Ground state of 5 particles with the Coulomb repulsion 1/r on a cone

5 identical classical particles lie on the cone z = 4ρ, ρ ≤ 1 (ρ is the distance from the z axis). Each of the 10 pairs adds v = 1/r, with r the straight-line distance. Enclose the lowest energy E₀ over all configurations.

Bounds, including the cost of any other n, are rounded outwards (lower ones down, upper ones up). Gaps come from the printed bounds.

The tangent in r² at r = 3.36 gives v ≥ 0.44642 − 0.013182r² (rounded outwards). All points lie in a ball of squared radius 289/64, so Σ_pairs r² ≤ 7225/64, and E₀ ≥ 2.97. A regular 5-gon at ρ = 1 has the distances 1.176, 1.902. Unrounded, they give v = 0.851, 0.526, so E₀ ≤ 6.89.

The best of 600 numerical descents (point group Cs), with its particles grouped by place on the meridian, and with distances and energies from the unrounded positions:
particles | ρ | z | azimuths φ (°) | nearest r | Σv within
1 | 0 | 0 | – | 1.641 | 0
1 | 0.398 | 1.592 | 298 | 1.641 | 0
3 | 1 | 4 | 0 118 237 | 1.717 | 1.73266
Pairs between rows add 0.60951 (1 with 2), 0.72761 (1 with 3), 1.13875 (2 with 3). The total, verified and rounded up, gives E₀ ≤ 4.20853.

Let K(x, x′) = Σ_m K_m(s, s′) cos m(φ − φ′), s being the place on the meridian. If each K_m is a positive semidefinite form in a few functions of s, then Σ_ij K, with i = j included, is a sum of squares. Subtracting it and sharing the one-body terms among the pairs gives E₀ ≥ 10 min [v − 2K(x, x′) + W(x) + W(x′)] with W = −K(x, x)/4. With functions adapted to the trial configuration above, a semidefinite program picks K at sampled positions, and the minimum is then bounded rigorously on small cells that cover all positions. Its dual, the relaxed optimum, is a pair distribution that no configuration need have. The table gives its (uncertified) particle count and mean z in zones cut midway between the rows above. Gaps are relative to 5a|v′(a)| = 2.91, with a = 1.72 the median nearest distance.
functions for m = 0, 1, … | relaxed optimum | lower bound | gap | seconds
3 1 | 1.21 at ≈0, 1 at 1.78, 2.79 at 4 | 4.090 | 4.1% | 6.4
5 2 | 1 at ≈0, 1 at 1.61, 3 at 4 | 4.20492 | 0.12% | 6.4
6 3 2 1 | 1 at ≈0, 1 at 1.59, 3 at 4 | 4.20797 | 0.019% | 6.7
8 6 4 2 1 | 1 at ≈0, 1 at 1.59, 3 at 4 | 4.20798 | 0.019% | 7.9
12 9 7 5 3 2 1 | 1 at ≈0, 1 at 1.59, 3 at 4 | 4.20802 | 0.018% | 8.1

Of the best kernel's gap of 0.00051 (with shares from unrounded values), 50% is the trial's Σ_ij K, led by m = 2 (24%), m = 1 (20%) and m = 5 (6%). Passing from sampled positions to whole cells loses 48%, and the rest is pairs above the minimum.

The number n of particles with z < 2.75 is 2 in the trial and 2 in the best kernel's relaxed optimum. Once n is fixed, pairs with two, one or no particles there can have separate minima. For n = 2 a new kernel gives 1 × 0.35159914 + 6 × 0.4278482 + 3 × 0.42982095 ≥ 4.20815. One more kernel is made for n = 0 to 1 together and one for n = 3 to 5 together (20 s in all), and each n takes the best bound from any kernel, the earlier ones included:
n | E, at least
0 | 5.86559
1 | 4.55040
2 | 4.20815
3 | 4.43881
4 | 4.86244
5 | 5.33075
Every ground state thus has n = 2, and any other n costs at least 0.23 more. In all, 4.20815 ≤ E₀ ≤ 4.20853, a gap of 0.013% against the tangent's 43%.